Order of two Bloch levels at K in a hexagonal lattice with plane group p6mm

A particle in the infinite continuum has H = −∇² + V, with

V = −0.1 C₁ + 0.05 C₂
C₁ = cos x + cos y + cos(x − y)
C₂ = cos 3x + cos 3y + cos(3x − 3y)

The coordinates are the phases bᵢ·r of the cell's reciprocal basis, so ∇² = ∂x² + ∂x∂y + ∂y², with energies in units of ħ²b₁²/2m. Reciprocal vectors G = (h, j) have integer entries, and |G|² = h² + hj + j².

At Bloch vectors ±k, with k = (1/3, 1/3), sector A is odd under (x, y) → (−x, −x + y) and (−x, −y). Sector B is even under (−x, −x + y) and (−x + y, y). Bound their lowest levels, E_A and E_B, and Δ = E_B − E_A.

Bounds are rounded outwards (lower ones down, upper ones up), and each term in a sum's upper bound is rounded up. Percentages and bounds on Δ come from the printed numbers.

Term by term V ≥ −(0.1×3 + 0.05×3) = −0.45, and subdividing the cell proves V ≥ v = −0.274.

Sector A has symmetrized waves of kinetic energy 1/3, 4/3, 7/3, …, of which ten are needed.

function | kinetic energy t | mean square
f₁ = sin(2x/3 − y/3) + sin(x/3 + y/3) | 1/3 | 1
f₂ = sin(4x/3 − 2y/3) + sin(2x/3 + 2y/3) | 4/3 | 1
f₃ = sin(5x/3 − y/3) + sin(4x/3 + y/3) | 7/3 | 1
f₄ = sin(5x/3 − 4y/3) + sin(x/3 + 4y/3) | 7/3 | 1
f₅ = sin(8x/3 − y/3) + sin(7x/3 + y/3) | 19/3 | 1
f₆ = sin(7x/3 − 8y/3) − sin(x/3 − 8y/3) | 19/3 | 1
f₇ = sin(10x/3 − 8y/3) + sin(2x/3 + 8y/3) | 28/3 | 1
f₈ = sin(8x/3 − 10y/3) − sin(2x/3 − 10y/3) | 28/3 | 1
f₉ = sin(11x/3 − y/3) + sin(10x/3 + y/3) | 37/3 | 1
f₁₀ = sin(11x/3 − 10y/3) + sin(x/3 + 10y/3) | 37/3 | 1

C₁f₁ = −(1/2) f₁ + (1/2) f₂ + (1/2) f₃ + (1/2) f₄
C₂f₁ = −(1/2) f₅ − (1/2) f₆ + (1/2) f₇ − (1/2) f₈ + (1/2) f₉ + (1/2) f₁₀
Vf₁ = 0.05 f₁ − 0.05 f₂ − 0.05 f₃ − 0.05 f₄ − 0.025 f₅ − 0.025 f₆ + 0.025 f₇ − 0.025 f₈ + 0.025 f₉ + 0.025 f₁₀

So f₁ has energy θ = 1/3 + 0.05 = 23/60, and squared couplings (after normalization) w₂ = 0.05² = 0.0025, w₃ = 0.05² = 0.0025, w₄ = 0.05² = 0.0025, w₅ = 0.025² = 0.000625, w₆ = 0.025² = 0.000625, w₇ = 0.025² = 0.000625, w₈ = 0.025² = 0.000625, w₉ = 0.025² = 0.000625 and w₁₀ = 0.025² = 0.000625. Orthogonal to f₁, H ≥ t + v ≥ 4/3 − 0.274 = 1589/1500. By the Schur complement, any E below 1589/1500 with Σ w/(t + v − E) ≤ θ − E is a lower bound. At E = 0.3762 the sum is 0.0025/(10247/15000) + 0.005/(25247/15000) + 0.00125/(85247/15000) + 0.00125/(130247/15000) + 0.00125/(175247/15000) ≤ 0.00366 + 0.00298 + 0.00022 + 0.00015 + 0.00011 = 0.00712, and θ − E = 107/15000, so E_A ≥ 0.3762. Temple's inequality, with variance Σw = 0.01125 and the second level at least 1589/1500, gives 23/60 − 0.01125/0.676 ≥ 0.3666. V averages 0 in f₂, so f₁ + u f₂ has energy (23/60 − 0.1 u + (4/3) u²)/(1 + u²), and u = 0.052 gives E_A ≤ 0.3808.

Sector B starts at t = 1/3, 4/3, 7/3, …, of which six are needed.

function | t | mean square
g₁ = cos(2x/3 − y/3) + cos(x/3 − 2y/3) + cos(x/3 + y/3) | 1/3 | 3/2
g₂ = cos(4x/3 − 2y/3) + cos(2x/3 − 4y/3) + cos(2x/3 + 2y/3) | 4/3 | 3/2
g₃ = cos(5x/3 − 4y/3) + cos(5x/3 − y/3) + cos(4x/3 − 5y/3) + cos(4x/3 + y/3) + cos(x/3 − 5y/3) + cos(x/3 + 4y/3) | 7/3 | 3
g₄ = cos(8x/3 − 7y/3) + cos(8x/3 − y/3) + cos(7x/3 − 8y/3) + cos(7x/3 + y/3) + cos(x/3 − 8y/3) + cos(x/3 + 7y/3) | 19/3 | 3
g₅ = cos(10x/3 − 8y/3) + cos(10x/3 − 2y/3) + cos(8x/3 − 10y/3) + cos(8x/3 + 2y/3) + cos(2x/3 − 10y/3) + cos(2x/3 + 8y/3) | 28/3 | 3
g₆ = cos(11x/3 − 10y/3) + cos(11x/3 − y/3) + cos(10x/3 − 11y/3) + cos(10x/3 + y/3) + cos(x/3 − 11y/3) + cos(x/3 + 10y/3) | 37/3 | 3

C₁g₁ = g₁ + g₂ + (1/2) g₃
C₂g₁ = (1/2) g₄ + (1/2) g₅ + (1/2) g₆
Vg₁ = −0.1 g₁ − 0.1 g₂ − 0.05 g₃ + 0.025 g₄ + 0.025 g₅ + 0.025 g₆

Here θ = 1/3 − 0.1 = 7/30, and w₂ = 0.1² = 0.01, w₃ = 0.05²×2 = 0.005, w₄ = 0.025²×2 = 0.00125, w₅ = 0.025²×2 = 0.00125 and w₆ = 0.025²×2 = 0.00125. E must stay below 4/3 − 0.274 = 1589/1500. At E = 0.217 the sum is 0.01/(2527/3000) + 0.005/(5527/3000) + 0.00125/(17527/3000) + 0.00125/(26527/3000) + 0.00125/(35527/3000) ≤ 0.0119 + 0.0028 + 0.0003 + 0.0002 + 0.0002 = 0.0154, and θ − E = 49/3000, so E_B ≥ 0.217. Temple's inequality, with variance Σw = 0.01875, gives 7/30 − 0.01875/0.826 ≥ 0.210. V averages 0 in g₂, so g₁ + u g₂ has energy (7/30 − 0.2 u + (4/3) u²)/(1 + u²), and u = 0.09 gives E_B ≤ 0.225.

So far −0.1638 ≤ Δ ≤ −0.1512, which already puts B lower. Now let P project on a sector's n functions of least kinetic energy, listed above or not. Ritz's upper bound ignores the rest. Schur's lower bound keeps the couplings to them, but lowers V to −0.274 among them. Aronszajn's lowers W = V + 0.274 ≥ 0 to WP(PWP)⁻¹PW, and also bounds the second level, which Temple's inequality needs.

sector | n | Ritz (upper) | Schur | Aronszajn | Temple | (upper − best lower)/splitting | time
A | 1 | 0.3834 | 0.3762 | 0.3763 | 0.3669 | 4.5% | 3 ms
A | 5 | 0.37793 | 0.37742 | 0.37742 | 0.37384 | 0.33% | 3 ms
A | 12 | 0.37769 | 0.37744 | 0.37744 | 0.37509 | 0.16% | 4 ms
A | 29 | 0.37744966 | 0.37744951 | 0.37744951 | 0.37744685 | 9.6×10⁻⁵% | 6 ms
B | 1 | 0.234 | 0.218 | 0.219 | 0.212 | 9.6% | 3 ms
B | 3 | 0.22149 | 0.22104 | 0.22104 | 0.21822 | 0.29% | 3 ms
B | 7 | 0.22130 | 0.22105 | 0.22105 | 0.21903 | 0.16% | 3 ms
B | 16 | 0.22105662 | 0.22105661 | 0.22105661 | 0.22105650 | 6.4×10⁻⁶% | 4 ms

Hence −0.15639305 ≤ Δ ≤ −0.15639289, and B is lower. Among all the levels at this k (uncertified), E_A is shared by bands 2 and 3 and E_B is band 1.

First-order perturbation theory gives Δ = −0.15. Second order gives 23/60 − 0.0025/1 − 0.005/2 − 0.00125/6 − 0.00125/9 − 0.00125/12 ≈ 0.37788 for A, which is provably too high, by about 0.28% of |Δ|. For B it gives 7/30 − 0.01/1 − 0.005/2 − 0.00125/6 − 0.00125/9 − 0.00125/12 ≈ 0.22038, which is provably too low, by about 0.43% of |Δ|.

Against E_B ≈ 0.22105661, at n = 7 the Ritz value, 0.22129964, is 0.00024303 too high and the Schur bound, 0.22105060, is 0.00000601 too low. The omitted part of the state has mean kinetic energy 10 and mean potential −0.03 (uncertified), where the bound assumes −0.274. Giving every omitted function the least of their kinetic energies, 28/3, makes the Schur bound 0.22101375, which multiplies its error by 7.1. Using the floor −0.45 instead makes the Schur bound 0.22104610, which multiplies its error by 1.7.